Ground-state bootstrap of a loop of four Josephson junctions

Superconducting islands 1, 2 and 3 and the ground, 0, are joined by the junctions 1–0 (area 0.5), 1–3 (area 2), 2–0 and 2–3 (flux phase π). A junction of the default area, 1, has capacitance C and Josephson energy 6, in units of e²/2C. A further capacitance C joins each of 1–0, 2–0 and 3–0. H = 4nᵀc⁻¹n + V, where c is the capacitance matrix in units of C, nⱼ = −i ∂/∂φⱼ counts Cooper pairs, with no cut-off, and
  V = −3 cos φ₁ − 6 cos φ₂ − 12 cos(φ₁ − φ₃) + 6 cos(φ₂ − φ₃).
Bound the ground energy E₀ on both sides.

Bounds, including derived ones, are rounded outwards (lower ones down, upper ones up). Gaps and growth factors come from the printed numbers.

Here c = [3.5, 0, −2; 0, 3, −1; −2, −1, 4], so the charging energy is (88n₁² + 32n₁n₂ + 96n₁n₃ + 80n₂² + 56n₂n₃ + 84n₃²)/53. The ground state is invariant under (φ₁, φ₂, φ₃) → (−φ₁, −φ₂, −φ₃). For an angle θ, write i[H, θ] = 2κm with [θ, m] = i, and V′ = i[m, V]. The stationarity of m sin tθ is the recursion 2κt⟨m cos tθ m⟩ = ⟨V′ sin tθ⟩ − ½κt³⟨cos tθ⟩. For instance, at t = 1:
  θ = φ₁: κ = 88/53, m = (11n₁ + 2n₂ + 6n₃)/11, V′ = (33 sin φ₁ + 12 sin φ₂ + 60 sin(φ₁ − φ₃) + 24 sin(φ₂ − φ₃))/11
    ⟨m cos θ m⟩ = (1749 − 968⟨cos φ₁⟩ + 3180⟨cos φ₃⟩ − 1749⟨cos 2φ₁⟩ − 636⟨cos(φ₁ + φ₂)⟩ + 636⟨cos(φ₁ − φ₂)⟩ − 3180⟨cos(2φ₁ − φ₃)⟩ − 1272⟨cos(φ₁ + φ₂ − φ₃)⟩ + 1272⟨cos(φ₁ − φ₂ + φ₃)⟩)/3872
  θ = φ₁ − φ₃: κ = 76/53, m = (10n₁ − 3n₂ − 9n₃)/19, V′ = (30 sin φ₁ − 18 sin φ₂ + 228 sin(φ₁ − φ₃) − 36 sin(φ₂ − φ₃))/19
    ⟨m cos θ m⟩ = (6042 + 795⟨cos φ₃⟩ − 722⟨cos(φ₁ − φ₃)⟩ − 954⟨cos(φ₁ − φ₂)⟩ − 795⟨cos(2φ₁ − φ₃)⟩ + 477⟨cos(φ₁ + φ₂ − φ₃)⟩ − 477⟨cos(φ₁ − φ₂ − φ₃)⟩ − 6042⟨cos(2φ₁ − 2φ₃)⟩ + 954⟨cos(φ₁ + φ₂ − 2φ₃)⟩)/2888

For a real periodic F, H is the local energy ε = (H exp F)/exp F plus a positive form in the operators ∂ⱼ − ∂ⱼF. Take
  F = 0.3 cos φ₁ + cos φ₂ + 1.8 cos(φ₁ − φ₃) − cos(φ₂ − φ₃)
  ∂₁F = −0.3 sin φ₁ − 1.8 sin(φ₁ − φ₃)
  ∂₂F = −sin φ₂ + sin(φ₂ − φ₃)
  ∂₃F = 1.8 sin(φ₁ − φ₃) − sin(φ₂ − φ₃)
  ε = (−5527 − 3315 cos φ₁ − 5950 cos φ₂ + 760 cos φ₃ + 99 cos 2φ₁ + 120 cos(φ₁ + φ₂) − 12480 cos(φ₁ − φ₃) + 960 cos(φ₁ − φ₂) + 1000 cos 2φ₂ + 5250 cos(φ₂ − φ₃) + 540 cos(2φ₁ − φ₃) − 300 cos(φ₁ + φ₂ − φ₃) − 240 cos(φ₁ − φ₂ + φ₃) + 540 cos(φ₁ − φ₂ − φ₃) − 1300 cos(2φ₂ − φ₃) + 3078 cos(2φ₁ − 2φ₃) − 1080 cos(φ₁ + φ₂ − 2φ₃) + 1350 cos(2φ₂ − 2φ₃))/1325
A sum of squares proves ε ≥ −16.21, so E₀ ≥ −16.21.

At level L, an operator O combines products of up to L of V's exponentials, and of up to L − 1 with one nⱼ. Every state has ⟨O†O⟩ ≥ 0, and the ground state is stationary and has ⟨O†[H, O]⟩ ≥ 0 too. The least and greatest ⟨H⟩ that they allow bound E₀, by exactly checked semidefinite duals. The gap is from the lower bound to the best trial energy, relative to the zero-point energy, E₀ − min V ≈ 5.98.

L | operators | lower, from ⟨O†O⟩ alone | lower | upper | gap | seconds
1 | 12 | −15.96 | −15.78 | none | 0.091 | 0.1
2 | 62 | −15.278 | −15.251 | −13.80 | 0.0023 | 5

Trial states give E₀ ≤ −12.34 (a product state) and E₀ ≤ −15.237 (all |nⱼ| ≤ 9). With constraints left out at level 2:

restriction | lower | distance from the best trial energy grows by
no exponential multiplies an nⱼ | −15.35 | ×8.1
no product of two exponentials | −15.307 | ×5.0
no new operator uses φ₁ | −15.266 | ×2.1
no new operator uses φ₁ − φ₃ | −15.303 | ×4.7
no new operator uses φ₂ | −15.298 | ×4.4

The constraints bound other means too. The last two columns are uncertified.

mean of | certified at level 2, with ⟨H⟩ ≤ the trial energy | an optimum of ⟨O†O⟩ ≥ 0 at level 1 | product state
cos φ₁ | [−0.420, −0.382] | −0.16 | −0.17
cos(φ₁ − φ₃) | [0.8593, 0.8624] | 0.85 | 0.72
cos φ₂ | [0.756, 0.773] | 0.73 | 0.75
cos(φ₂ − φ₃) | [−0.738, −0.713] | −0.69 | −0.63
n₁² | [0.863, 0.881] | 0.79 | 0.78
n₁n₂ | [−0.035, −0.021] | −0.023 | 0 within 10⁻⁴
n₃² | [1.291, 1.327] | 1.06 | 0.99

The mean of −3 cos φ₁ is provably positive, so that term is frustrated. O = 0.9 sin φ₁ − sin φ₂ − 0.4 sin(φ₁ − φ₃) − 0.8 sin(φ₂ − φ₃) has zero mean, ⟨O[H, O]⟩ ≤ 2.243 and ⟨O²⟩ ≥ 1.989, so E₁ − E₀ ≤ 1.128 (diagonalization gives 0.912). With a flux phase of 0 on junction 2–3 instead, level 2 and a trial state put E₀ in [−19.4052, −19.4015], lower by at least 4.15. The harmonic approximation min V + ½Σω, with min V ≈ −21.213 and ω ≈ 1.78, 5.27, 6.05, gives −14.663, which is provably too high.